Moment hierarchy for the mixed-spin (5/2, 1/2) Heisenberg model on the two-sublattice hyperoctagon lattice

Spins 5/2 (A sites) and 1/2 (B sites) sit on the infinite hyperoctagon lattice (the cubic three-coordinated net (10,3)-a). Its 3D cell has eight sites (A1 to A4, B1 to B4), and B3(0,0,−1) is B3 shifted by (0,0,−1) cells. Each cell's twelve bonds are equivalent, with J = 1: A1–B1, A1–B2, A1–B3, A2–B1, A2–B3(0,0,−1), A2–B4, A3–B2(1,0,0), A3–B3, A3–B4(0,−1,1), A4–B1, A4–B2(0,1,0), A4–B4(−1,0,0).
H = Σ J Sᵢ·Sⱼ counts each bond once, with ħ = 1. Bound the ground-state energy per site, e.

Bounds and proved ranges are rounded outwards (lower ends down, upper ends up). Gaps and percentages come from the printed numbers.

Let c be the mean of ⟨S·S⟩ over the bonds. Then e = 1.5 c. Squares give a first bound. Their four-spin terms cancel by S×S = iS, and an unbonded pair is given its extreme S·S.
Let S be B1's spin, and L the sum over A1, A2, A4. For U = −8.5 S − 0.5 L + iS×L and V = 4.3 + S·L,
  0 ≤ U†·U + V² = 72.6775 + 32.1 S·L + L².
On average S·L = 3c and L² ≤ 63.75, so 96.3 c ≥ −136.4275.
Multiplying by 0.01558 gives e ≥ −2.12555 + R, with the remainder R = −0.00036 c (rounded away from zero). Since c ≤ 5/4, R ≥ −0.00045. So e ≥ −2.1260.

Any state bounds e from above. These repeat a unit along the given cell vectors, perhaps with commuting or disjoint gates on top, so that interval arithmetic can evaluate them on the infinite lattice.
optimized unit | repeated by | e ≤
eight unentangled spins | (1,0,0) (0,1,0) (0,0,1) | −1.875 + 10⁻⁶
eight spins with 12 commuting gates exp(−iθSᶻSᶻ), one a bond, in local axes | (1,0,0) (0,1,0) (0,0,1) | −2.0948
two 8-site clusters | (1,0,0) (0,1,1) (0,1,−1) | −2.0094
two 8-site clusters joined by two 3-site and four 2-site gates | (1,0,0) (0,1,1) (0,1,−1) | −2.0856

The matrix ⟨P†Q⟩ over any list of operators is positive semidefinite in every state. A ground state averaged over symmetries keeps its energy, so entries can be equated under translations and 24 point operations, and many vanish or coincide by spin symmetries and time reversal. Optimizing over the remaining entries, or moments, is a semidefinite program, whose dual certificate is verified in interval arithmetic. Lists are centred on A1 and B1, with 1 included, and reach is the sum of an operator's sites' distances from the centre, in bonds. For example, with A1, B1, B2 as sites 0 to 2, the matrix's real part, summed over components, includes
P \ Q | S₀ | S₁ | S₂ | iS₀×S₁ | iS₀×S₂
S₀ | 35/4 | c | c | −c | −c
S₁ | c | 3/4 | ⟨S₁·S₂⟩ | c | 0
S₂ | c | ⟨S₁·S₂⟩ | 3/4 | 0 | c
iS₀×S₁ | −c | c | 0 | 35/8 − (1/2)c | (35/4)⟨S₁·S₂⟩ − Re⟨(S₀·S₁)(S₀·S₂)⟩
iS₀×S₂ | −c | 0 | c | (35/4)⟨S₁·S₂⟩ − Re⟨(S₀·S₁)(S₀·S₂)⟩ | 35/8 − (1/2)c

rung | operators added (how many at each centre) | moments | e ≥ | relative gap to −2.0948 | seconds
1 | Sᵢ to reach 1 (4+4) | 3 | −3.8427 | 83% | <0.1
2 | Sᵢ to reach 6 (129+129) | 176 | −3.8427 | 83% | 0.3
3 | Sᵢ·Sⱼ on bonds to reach 5 (21+21) | 210 | −2.3471 | 12% | 0.3
4 | Sᵢ×Sⱼ on bonds to reach 7 (45+45) | 374 | −2.2030 | 5.2% | 0.7
5 | rank-2 SᵢSⱼ on bonds to reach 5 (21+21) | 374 | −2.2030 | 5.2% | 0.9
6 | products of spins two steps apart to reach 4 (72+72) | 843 | −2.1105 | 0.75% | 2
7 | three-spin products to reach 3 (36+36) | 1355 | −2.1075 | 0.61% | 4
8 | Sᵢ·Sⱼ on bonds to reach 13 (237+237); Sᵢ×Sⱼ on bonds to reach 11 (150+150); rank-2 SᵢSⱼ on bonds to reach 11 (150+150); products of spins two steps apart to reach 8 (387+387); three-spin products to reach 8 (120+120) | 6404 | −2.1071 | 0.59% | 170
Rank 2 is the symmetric traceless part of the tensor product, and pairs two steps apart get all three products. Three-spin products live on connected triples, as Sᵢ(Sⱼ·Sₖ) and Sᵢ·(Sⱼ×Sₖ). The levels of a three-arm star require 3c ≥ −4.25, but rungs 1, 2, 3, 4 and 5 have −7.685, −7.685, −4.694, −4.406 and −4.406. Rung 6 has −4.221.

Starting from rung 7's −2.1075, each group of operators is either dropped or extended by one shell, and the extensions' gains were used to choose rung 8:
operators | e ≥ if dropped | next reach (how many) | moments | e ≥ if extended
Sᵢ | −2.1121 | 7 (198+198) | 1702 | −2.1075
Sᵢ·Sⱼ on bonds | −2.1077 | 7 (45+45) | 1462 | −2.1075
Sᵢ×Sⱼ on bonds | −2.1213 | 9 (93+93) | 1673 | −2.1074
rank-2 SᵢSⱼ on bonds | −2.1075 | 7 (45+45) | 1462 | −2.1075
products of spins two steps apart | −2.1099 | 6 (162+162) | 1924 | −2.1073
three-spin products | −2.1105 | 5 (48+48) | 1498 | −2.1075
Dropping Sᵢ×Sⱼ on bonds costs most, 0.0138 or 109% of that rung's gap. Adding Sᵢ·Sⱼ on bonds gained 1.4956 at first, but only 0.0002 of that is lost by dropping them now.

Rung 8 raises the −2.1260 worked out above to −2.1071, with a separate certificate that isn't printed. So −2.1071 ≤ e ≤ −2.0948, which is 0.2198 to 0.2321 below the unentangled state's −1.875. Quantum Monte Carlo on 1728 sites at temperature 1/20 gives an uncertified −2.1048 ± 0.0004, 19% of the way from the lower bound to the upper. Minimizing and maximizing a mean under rung 7 and e ≤ −2.0948 bounds it too.
symmetry-averaged mean | rung 8, uncertified | proved range
S·S on A1–A2 (2 steps) | 6.087 | 5.939 to 6.165
S·S on A1–B1(0,−1,0) (3 steps) | −1.099 | −1.191 to −0.987
S·S on A1–B4 (3 steps) | −1.099 | −1.191 to −0.987
S·S on A1–A2(−1,0,0) (4 steps) | 6.010 | 5.565 to 6.154
S·S on A1–A1(1,0,0) (4 steps) | 6.008 | 5.433 to 6.170